A renormalized lower bound for the spin-1 Heisenberg chain with a field along z

Each site n ∈ ℤ has a spin Sₙ of length 1 (ħ = 1), and

H = Σₙ [Sₙ·Sₙ₊₁ − 1.5 Sᶻₙ].

Bound the ground-state energy per site, e, by consistent marginals that a matrix-product tensor compresses.

Bounds are rounded outwards (lower ones down, upper ones up). Gaps come from the printed numbers.

Turning every second spin by π about z makes the summand −SˣₙSˣₙ₊₁ − SʸₙSʸₙ₊₁ + SᶻₙSᶻₙ₊₁ − 1.5 Sᶻₙ, and all below is in that frame. Take the matrix-product state with A(+) = [[9, 6], [−6, 1]], A(0) = [[10, −3], [3, 3]] and A(−) = [[5, −5], [5, −4]]. On the entries 11, 12, 22 of a symmetric M, its transfer map M → ΣAMAᵀ is [[206, −2, 70], [1, −51, 17], [70, −34, 26]], with leading eigenvalue 229.72. Contracting with the left and right fixed points [[0.747, −0.018], [−0.018, 0.253]] and [[0.747, 0.018], [0.018, 0.253]] (shown rounded) gives ⟨SˣₙSˣₙ₊₁⟩ = 0.6285, ⟨SʸₙSʸₙ₊₁⟩ = 0.3210, ⟨SᶻₙSᶻₙ₊₁⟩ = −0.1667 and ⟨Sᶻₙ⟩ = 0.2727, so e ≤ −1.5252. Bond dimension χ = 48 gives e ≤ −1.5577. The best product state found has −1.2813, which puts the correlation energy at about 0.2764. Gaps to −1.5577, in brackets below, are fractions of that.

Minimizing the energy over density matrices of a window whose left and right marginals agree gives e ≥ −2.00001 on 2 sites (160%), −1.688 on 3 (47%), −1.62501 on 4 (24%) and −1.598 on 5 (15%), the last in 2 s.

Beyond four sites, keep only ω = (1⊗W⊗1)ρ(1⊗W⊗1)ᵀ, of side 9χ², where W sends the inner spins to the product of their matrices: ++ → [[45, 60], [−60, −35]], +0 → [[108, −9], [−57, 21]], +− → [[75, −69], [−25, 26]], 0+ → [[108, 57], [9, 21]], 00 → [[91, −39], [39, 0]], 0− → [[35, −38], [30, −27]], −+ → [[75, 25], [69, 26]], −0 → [[35, −30], [38, −27]], −− → [[0, −5], [5, −9]], and so on. If R and L multiply in one more spin's matrix on the right and on the left, the next length's ω′ ⪰ 0 has tr_right ω′ = (1⊗R)ω(1⊗R)ᵀ and tr_left ω′ = (L⊗1)ω(L⊗1)ᵀ. The state is also averaged over the rotation by π about z, which the four-site ρ must respect. The true state meets all these conditions whatever the tensor, so each entry below is a lower bound on e. A column ends when it stalls, closes the gap or grows costly.

sites | side of ρ | the tensor above | a χ = 3 tensor with energy −1.5482
6 | 729 | −1.589 (11%), 0.1 s | −1.584 (9.5%), 2 s
8 | 6561 | −1.583 (9.2%), 0.2 s | −1.576 (6.6%), 3 s
12 | 3¹² | −1.580 (8.1%), 0.4 s | −1.570 (4.5%), 8 s
16 | 3¹⁶ | −1.580 (8.1%), 0.8 s | −1.5676 (3.6%), 11 s
24 | 3²⁴ | not run | −1.5672 (3.4%), 20 s

Compression leaves a gap of 0.0095 at best in this table, 4.2 times smaller than the 0.0403 of five full sites. A random χ = 2 tensor gives −1.596 (14%) on 12 sites. Altogether −1.5672 ≤ e ≤ −1.5577. The lower bound comes from the table's entry for 24 sites and χ = 3, and the upper from the state with χ = 48, by separate certificates that are not printed.

uncertified mean, in the turned frame | optimum on 24 sites, χ = 3 | a trial state of large χ
SˣₙSˣₙ₊₁ | 0.4992 | 0.5028
SʸₙSʸₙ₊₁ | 0.4849 | 0.4759
SᶻₙSᶻₙ₊₁ | −0.1968 | −0.1836
Sᶻₙ | 0.2574 | 0.2637